Ground state of a quantum tree with five Dirichlet ends

The wires are DG, DO, FO, GO of length 2; AC, BO of length 3; AB, AD, CE, CF, FI, GH, BO of length 6. On each, the Hamiltonian is −d²/dx². At an end marked O, ψ = 0. At the vertices A to I, ψ is continuous and its outgoing slopes add up to zero. Bound the lowest level λ₁.

Bounds are rounded outwards (lower ones down, upper ones up), and the tabulated energies are rounded up. Gaps come from the printed bounds.

The total length is 56, and cutting CE, FI or GH would isolate a part from O, so rearrangement onto an interval with one free end gives λ₁ ≥ π²/12544 ≥ 0.000786.

The torsion function w solves −w″ = 1. Its vertex values, named after the vertices, obey Σ(own − neighbour's)/ℓ = Σℓ/2, summed over a vertex's wires, of lengths ℓ:

4A − B − 2C − D = 45
−A + 4B = 45
−2A + 4C − E − F = 45
−A + 7D − 3G = 30
−C + E = 18
−C + 5F − I = 42
−3D + 7G − H = 30
−G + H = 18
−F + I = 18

So (A, B, C, D, E, F, G, H, I) = (19811, 8789, 24080, 6950, 30218, 11135, 6203, 12341, 17273)/341.

wire | ℓ | w, with x from the first end | maximum | ∫w | ∫w²
AB | 6 | 1801/31 − 74x/31 − x²/2 | 1801/31 at A | 8358/31 | 12648
AC | 3 | 1801/31 + 3869x/682 − x²/2 | 70.62 at C | 195.32 | 12756
AD | 6 | 1801/31 − 2241x/682 − x²/2 | 1801/31 at A | 253.43 | 11427
CE | 6 | 24080/341 + 6x − x²/2 | 88.62 at E | 495.70 | 41125
CF | 6 | 24080/341 − 2269x/682 − x²/2 | 70.62 at C | 327.81 | 18641
DG | 2 | 6950/341 − 65x/682 − x²/2 | 20.38 at D | 39.24 | 771
FI | 6 | 11135/341 + 6x − x²/2 | 50.65 at I | 267.92 | 12137
GH | 6 | 6203/341 + 6x − x²/2 | 36.19 at H | 181.14 | 5642
BO | 6 | 799/31 − 241x/186 − x²/2 | 799/31 at B | 2955/31 | 1857
BO | 3 | 799/31 − 1319x/186 − x²/2 | 799/31 at B | 40.91 | 724
DO | 2 | 6950/341 − 3134x/341 − x²/2 | 20.38 at D | 21.05 | 291
FO | 2 | 11135/341 − 10453x/682 − x²/2 | 32.65 at F | 33.32 | 733
GO | 2 | 6203/341 − 5521x/682 − x²/2 | 18.19 at G | 18.86 | 233

For a positive function, the least value of −w″/w is a lower bound (Barta), so λ₁ ≥ 1/max w ≥ 0.01128. As a trial state, w gives λ₁ ≤ ∫w/∫w² ≈ 2240/118985, at most 0.01883.

Grounding one more vertex (ψ = 0 there) gives a lowest level of at most λ₂. The new torsion function peaks at 510/11 for A, 80.69 for B, 33 for C, 82.16 for D, 42.23 for E, 71.24 for F, 85.98 for G, 87.68 for H and 82.58 for I. With C grounded it has A = 2907/157, B = 2493/157, D = 2070/157, E = 18, F = 15, G = 2291/157, H = 5117/157, I = 33 and peaks at I, so Barta gives λ₂ ≥ 0.0303.

With more digits, the energy of w is 2239.636/118984.8 ≈ 0.018823, and its variance is 56/118984.8 − 0.018823² ≈ 0.0001163. Temple's bound is 0.018823 − 0.0001163/(0.0303 − 0.018823), so λ₁ ≥ 0.00868, no better than Barta's 0.01128. Each further step solves −v″ = w and replaces w by v. The table gives its energy and variance, and Temple's bound both with λ₂ ≥ 0.0303 and with λ₂ ≥ 0.0422, which an exact count of levels proves.

step | upper | variance | lower, with 0.0303 | with 0.0422 | smaller gap/upper | time so far
1 | 0.018823 | 0.0001163 | 0.00868 | 0.01384 | 26% | <1 ms
2 | 0.017331 | 6.15×10⁻⁶ | 0.01685 | 0.01708 | 1.4% | 2 ms
3 | 0.0171633 | 7.6×10⁻⁷ | 0.017105 | 0.017132 | 0.18% | 4 ms
4 | 0.0171410 | 1.04×10⁻⁷ | 0.0171330 | 0.0171368 | 0.025% | 7 ms